Glauber dynamics of the hard-core gas on the Lieb lattice

Every site of the Lieb lattice (each corner site has 4 neighbours; each edge site has 2 neighbours) has a particle (●) or none (○). A configuration's weight has a factor 0 per bond with both ends occupied, 3/2 per particle on corner sites and 3 per particle on edge sites. At rate 1 each site is redrawn given the rest. Bound the generator's least nonzero decay rate Δ, for all large periodic systems whose sides are multiples of 6 cells.

All bounds and ranges are rounded outwards (lower limits down, upper ones up). The percentage width comes from the printed bounds.

Dobrushin's bound. A one-site difference between two coupled copies heals at rate 1. It spreads to a neighbour no faster than its influence, the total variation by which it changes that neighbour's law. So Δ ≥ 1 − Σ influence. Throughout, outside neighbours are treated as independent, even if shared or adjacent, which only adds cases. A site's law, as one neighbour (the partner) changes, with one row for each value of its odds:
other neighbours | odds ●:○ without the partner | P(●) if the partner is ●, ○ | influence
corner site:
●●● | 0:1 | 0, 0 | 0
○○○ | 3:2 | 0, 3/5 | 3/5
edge site:
● | 0:1 | 0, 0 | 0
○ | 3:1 | 0, 3/4 | 3/4
Here weighting corner and edge sites 3:2 multiplies each term by the neighbour's weight over the site's, and 1 − max((8/3)·3/4, 3·3/5) is −1, so it fails.

Pairs. Minus the generator is a sum H of projectors hₓ = 1 − (conditional average over site x), which commute unless adjacent, so H² ≥ H + Σ{h,h′} over bonds. Also {h,h′} ≥ −c(th + h′/t) for any t > 0, with c the two sites' maximal correlation given the rest. The largest distinct values:
their odds without each other | joint weights | c²
3:2, 3:1 | [[0,3], [6,2]] | 18²/(3·8·6·5) = 9/20
So c ≤ 0.6709. Then weighting corner and edge sites 7:5 multiplies each term by the neighbour's weight over the site's, and 1 − max((20/7)·0.6709, (14/5)·0.6709) is about −0.92, so it fails.

Clusters. A semidefinite program shares the products in H² among the bonds and the connected sets of k sites, so that each set's Σb{h,h′} + Σah is ≥ 0 for every boundary. Then Δ ≥ 1 − Σa, summed over the sets that contain a site.
k | shapes | boundary cases | Δ ≥ (each a constant) | Δ ≥ (each a depends on the neighbours) | unknowns in the latter | seconds
2 | 1 | 3 | fails (≈ −0.90) | fails (≈ −0.90) | 2 | 0.01
3 | 2 | 11 | fails (≈ −0.34) | fails (≈ −0.34) | 10 | 0.02
4 | 2 | 18 | fails (≈ −0.095) | fails (≈ −0.095) | 16 | 0.06
5 | 4 | 36 | 0.0526 | 0.0526 | 35 | 0.2
Without the positive products of non-neighbours, k = 5 gives none.

Upper bound. Δ ≤ ⟨H²⟩/⟨H⟩ for any test function. Take Σεₓuₓ, with u = 1, 0 on ●, ○ and ε alternating in sign, of size 4:1 on corner and edge sites. With dₓ = hₓuₓ, the ratio is 1 + 2Σ_bonds Re(ε*ε′)⟨dd′⟩/Σ_sites |ε|²⟨d²⟩. Each average lies between its extremes over all boundary conditions of a surrounding patch:
patch | ⟨d²⟩ corner | ⟨d²⟩ edge | ⟨dd′⟩ | Δ ≤
6 sites (0.01 s) | 0.002 to 0.163 | 0.081 to 0.187 | 0.0012 to 0.0819 | 0.988
10 sites (0.02 s) | 0.0023 to 0.0241 | 0.104 to 0.186 | 0.0012 to 0.0434 | 0.950
14 sites (0.03 s) | 0.0023 to 0.0241 | 0.166 to 0.186 | 0.0016 to 0.0102 | 0.933
20 sites (0.7 s) | 0.0024 to 0.0241 | 0.18 to 0.186 | 0.00174 to 0.00538 | 0.927
Per cell, the last is 1 + (−32·0.00174)/(16·0.0241 + 2·0.186). So 0.0526 ≤ Δ ≤ 0.927, a width of 94% of the upper bound.